Lower bounds from smaller clusters, for charges (+3, −2, +2, −2) of masses (5, 5, 3, 1)

Four point charges move in continuous three-dimensional space, with H = Σ pᵢ²/2mᵢ + Σᵢ<ⱼ qᵢqⱼ/rᵢⱼ and ħ = 1. Particles 1 to 4 have charges +3, −2, +2, −2 and masses 5, 5, 3, 1. E is the bottom of the spectrum, at zero total momentum. Labels such as 12 name groups of particles. Bound E by splitting H.

Bounds are rounded outwards (lower ones down, upper ones up). Gaps, and percentages of them, come from the printed numbers.

If H is split into pieces, E is at least the sum of their ground energies. An attraction −g/r with kinetic energy νk²/2, where the momentum k is conjugate to the separation, has the ground energy −g²/(2ν). An isolated pair has ν = 1/mᵢ + 1/mⱼ:
attracting pairs | g | ν | energy alone
12 | 6 | 0.4 | −45
14 | 6 | 1.2 | −15
23 | 4 | 8/15 | −15
34 | 4 | 4/3 | −6

Drop the repulsions (13, 24) and divide each particle's kinetic energy equally among its attractions. Rounded down, the pairs get ν₁₂ = 0.2; ν₁₄ = 0.6; ν₂₃ = 4/15; ν₃₄ = 2/3, so E ≥ −½[36/0.2 + 36/0.6 + 16/(4/15) + 16/(2/3)] = −162.00. Better, particle 1 gives all to 12; 2 gives all to 12; 3 gives all to 23; 4 gives 0.6 to 14 and 0.4 to 34. Then ν₁₂ = ν₃₄ = 0.4; ν₁₄ = 0.6; ν₂₃ = 1/3, and E ≥ −½[36/0.4 + 36/0.6 + 16/(1/3) + 16/0.4] = −119.00.

At zero total momentum p₁ can be eliminated, and any combination Σcₙpₙ with cⱼ − cᵢ = 1 (and c₁ = 0) is conjugate to the separation of i and j. A semidefinite program picks
k₁₂ = p₂ + 0.605p₃ + 0.407p₄, ν₁₂ = 0.383
k₁₄ = 0.085p₂ + 0.198p₃ + p₄, ν₁₄ = 0.839
k₂₃ = −0.153p₂ + 0.847p₃ + 0.209p₄, ν₂₃ = 0.411
k₃₄ = −0.035p₂ − 0.325p₃ + 0.675p₄, ν₃₄ = 0.61
To three decimals, Σνk² is 0.399p₂² + 0.532p₃² + 1.198p₄² + 0.399p₂·p₃ + 0.399p₂·p₄ + 0.399p₃·p₄, and twice the kinetic energy is 0.4p₂² + 0.533p₃² + 1.2p₄² + 0.4p₂·p₃ + 0.4p₂·p₄ + 0.4p₃·p₄. Unrounded, the latter minus the former is positive semidefinite. So E ≥ −½[36/0.383 + 36/0.839 + 16/0.411 + 16/0.61] ≥ −101.04.

A triple can also keep part of a repulsion. Each takes a positive part of the kinetic form, which fixes its three ν (rounded here, with their shares of the isolated values; the rest of each is spent in triples that lack that pair). Its energy is at least inf (hφ)/φ for its Hamiltonian h and any φ > 0 (Barta). Here log φ is a polynomial of 255 terms in compactified distances, and Bernstein expansions verify the infimum. With optimized shares:
124: potential −2.82/r₁₂ − 4.14/r₁₄ + 4/r₂₄, with ν₁₂ = 0.1880 (47%), ν₁₄ = 0.4196 (35%), ν₂₄ = 0.1947 (16%). Its pair 12 alone would have −21.15, and the triple is above −21.445.
123: potential −3.18/r₁₂ − 4/r₂₃ + 4.02/r₁₃, with ν₁₂ = 0.2120 (53%), ν₂₃ = 0.3590 (67%), ν₁₃ = 0.1373 (26%). Its pair 12 alone would have −23.85, and the triple is above −24.060.
134: potential −1.86/r₁₄ − 4/r₃₄ + 1.98/r₁₃, with ν₁₄ = 0.7285 (61%), ν₃₄ = 1.2772 (96%), ν₁₃ = 0.1161 (22%). Its pair 34 alone would have −6.264, and the triple is above −6.356.
No attraction goes to 234. So E ≥ −21.445 − 24.060 − 6.356 ≥ −51.87.

From above, the separately calculated fragments 12 + 34 give E ≤ −51.00, which 200 correlated Gaussians don't improve. Relative to that energy:
pieces | E ≥ | gap | seconds
pairs, equal shares | −162.00 | 218% | –
pairs, tuned shares | −119.00 | 133% | –
pairs, mixed momenta | −101.04 | 98% | 0.03
triples | −51.87 | 1.7% | 56
Thus −51.87 ≤ E ≤ −51.00, from the row for triples. Triples close 98% of the gap that pairs leave.

The rest is uncertified. The triples' own trial energies add up to −51.48, so up to about 45% of their gap comes from bounding them, and the rest from the splitting. With the repulsions dropped, the best triples would give about −98.9. The last column is the loss, relative to |E|, of the best splitting without that triple and its copies.
triple | loss without it
124 | 22%
123 | 31%
134 | 9.2%